Barta bounds for the 5gφ level of CH⁶⁺ at R = 4

An electron in ℝ³ has H = −½Δ − 6/r_A − 1/r_B in atomic units, with A and B fixed 4 apart. With ξ = (r_A+r_B)/4 and η = (r_B−r_A)/4, 5gφ is ρ³e^(3iφ)f(ξ)g(η), in cylindrical ρ and φ, where f has no node and g has one node. We enclose its energy E without any integral.

Bounds are rounded outwards (lower ones down, upper ones up). Gaps come from the printed bounds.

For E = −(1/8)p², 2r_Ar_B(H−E) acts on fg as the sum of
X = −(ξ²−1)∂² − 8ξ∂ + p²(ξ²−1) − 28ξ and Y = −(1−η²)∂² + 8η∂ + p²(1−η²) − 20η.
X's lowest eigenvalue α and Y's second β grow with p and cancel at 5gφ, so α + β ≥ 0 at some p proves E ≥ −(1/8)p². Barta's inequality, applied between the nodes, keeps them within the ranges of Xf/f and Yg/g for trial functions with the right numbers of nodes. These ratios have poles unless Xf and Yg vanish at the nodes.

From below, take p = 2.735, t = (ξ−1)/(ξ+1) in [0,1), and f = (ξ+1)^(1.12) e^(−2.735ξ)h(t). Then Xf/f has the term (5.47×5.12 − 28)ξ ≥ 0.0064, and the rest is −10.6064 − 4.6144t − [t(1−t)²h″ + (4 − 10.7t − 4.24t²)h′]/h. Put h = exp(∫v dt) with v = 0.34. That makes the rest
−11.9664 − 1.092t + 1.6728t² − 0.1156t³,
whose turning and end values are −11.9664 at t = 0, −12.1489 at 0.34 and −11.5012 at 1. Adding the ξ term's 0.0064, α ≥ −12.143.
Put g = (η−0.44)exp(∫v dη) with v = ℓ + (η−0.44)(0.26 − 0.1η), where ℓ ≈ 2.1825 has the least degree that makes Yg vanish at 0.44. Then Yg/g = 7.4802 − 20η − 7.4802η² − (1−η²)(4.5812 + 1.0574η − 0.3212η² − 0.0608η³ + 0.01η⁴) + 8η(2.0681 + 0.304η − 0.1η²) − (−9.4006 − 4.5651η − 0.52η² + 0.2η³), the last bracket coming from differentiating the factor (η−0.44). That is
12.2997 + 0.0528η + 0.3742η² + 0.1182η³ − 0.3312η⁴ − 0.0608η⁵ + 0.01η⁶,
whose turning and end values are 12.2424 at η = −1, 12.3399 at −0.63, 12.2977 at −0.07, 12.4914 at 0.85 and 12.4628 at 1. So β ≥ 12.242, α + β ≥ 0.099, and E ≥ −(1/8)(2.735)² ≥ −0.9351. Here and below, coefficients are shown rounded, but each step and value uses the exact ones.

From above, take p = 2.708, and f = (ξ+1)^(1.169) e^(−2.708ξ)h(t). Then Xf/f has the term (5.416×5.169 − 28)ξ ≤ −0.004696, and the rest is −11.0073 − 4.8736t − [t(1−t)²h″ + (4 − 10.494t − 4.338t²)h′]/h. Put h = exp(∫v dt) with v = 0.329. That makes the rest
−12.3233 − 1.5293t + 1.6437t² − 0.1082t³,
whose turning and end values are −12.3233 at t = 0, −12.6907 at 0.49 and −12.3171 at 1. Adding the ξ term's −0.004696, α ≤ −12.321.
Put g = (η−0.437)exp(∫v dη) with v = ℓ + (η−0.437)(0.236 − 0.074η), where ℓ ≈ 2.1606 has the least degree that makes Yg vanish at 0.437. Then Yg/g = 7.3333 − 20η − 7.3333η² − (1−η²)(4.5016 + 0.9562η − 0.2325η² − 0.0397η³ + 0.0055η⁴) + 8η(2.0575 + 0.2683η − 0.074η²) − (−9.4164 − 4.4692η − 0.472η² + 0.148η³)
= 12.2481 − 0.0272η + 0.0195η² + 0.2559η³ − 0.2380η⁴ − 0.0397η⁵ + 0.0055η⁶,
whose turning and end values are 11.8460 at η = −1, 12.2519 at −0.19, 12.2451 at 0.18, 12.2633 at 0.71 and 12.2241 at 1. So β ≤ 12.264, α + β ≤ −0.057, and E ≤ −(1/8)(2.708)² ≤ −0.916.

At p = 2.735, α's floor −12.143 becomes −15.22 without the coefficient 0.34. At p = 2.735, β's floor 12.242 becomes 8.61 with the node 0.44 at 0.39, 9.02 with the node 0.44 at 0.49, 9.24 without the coefficient 0.26 and 11.09 without the coefficient −0.1. Without (ξ+1)^(1.12), Xf/f would fall like −6.12ξ and give no bound.

Tuning p, the nodes and the polynomials in the two exponents, of the listed degrees in t and η, gives these bounds on E. It starts from a fit to the finite-difference results below. The slack is how far the floors lie under α and β at the true p.
degrees | lower | upper | gap/(−E) | slack under α, β | time
0, 1 | −1.11 | −0.85 | 28% | 3, 3 | 20 ms
0, 2 | −1.02 | −0.87 | 16% | 3, 0.3 | 40 ms
1, 3 | −0.930 | −0.918 | 1.3% | 0.02, 0.03 | 50 ms
1, 4 | −0.9286 | −0.9190 | 1.0% | 0.02, 0.001 | 60 ms
2, 5 | −0.92813 | −0.92798 | 0.016% | 0.003, 2×10⁻⁵ | 60 ms
3, 7 | −0.928043 | −0.928031 | 0.0013% | 3×10⁻⁵, 3×10⁻⁶ | 0.1 s
4, 9 | −0.92804133 | −0.92804101 | 3.4×10⁻⁵% | 6×10⁻⁶, <10⁻⁶ | 0.1 s

Finite differences, uncertified, give E ≈ −0.928041 and α = −β ≈ −12.32, with g vanishing at η ≈ 0.437.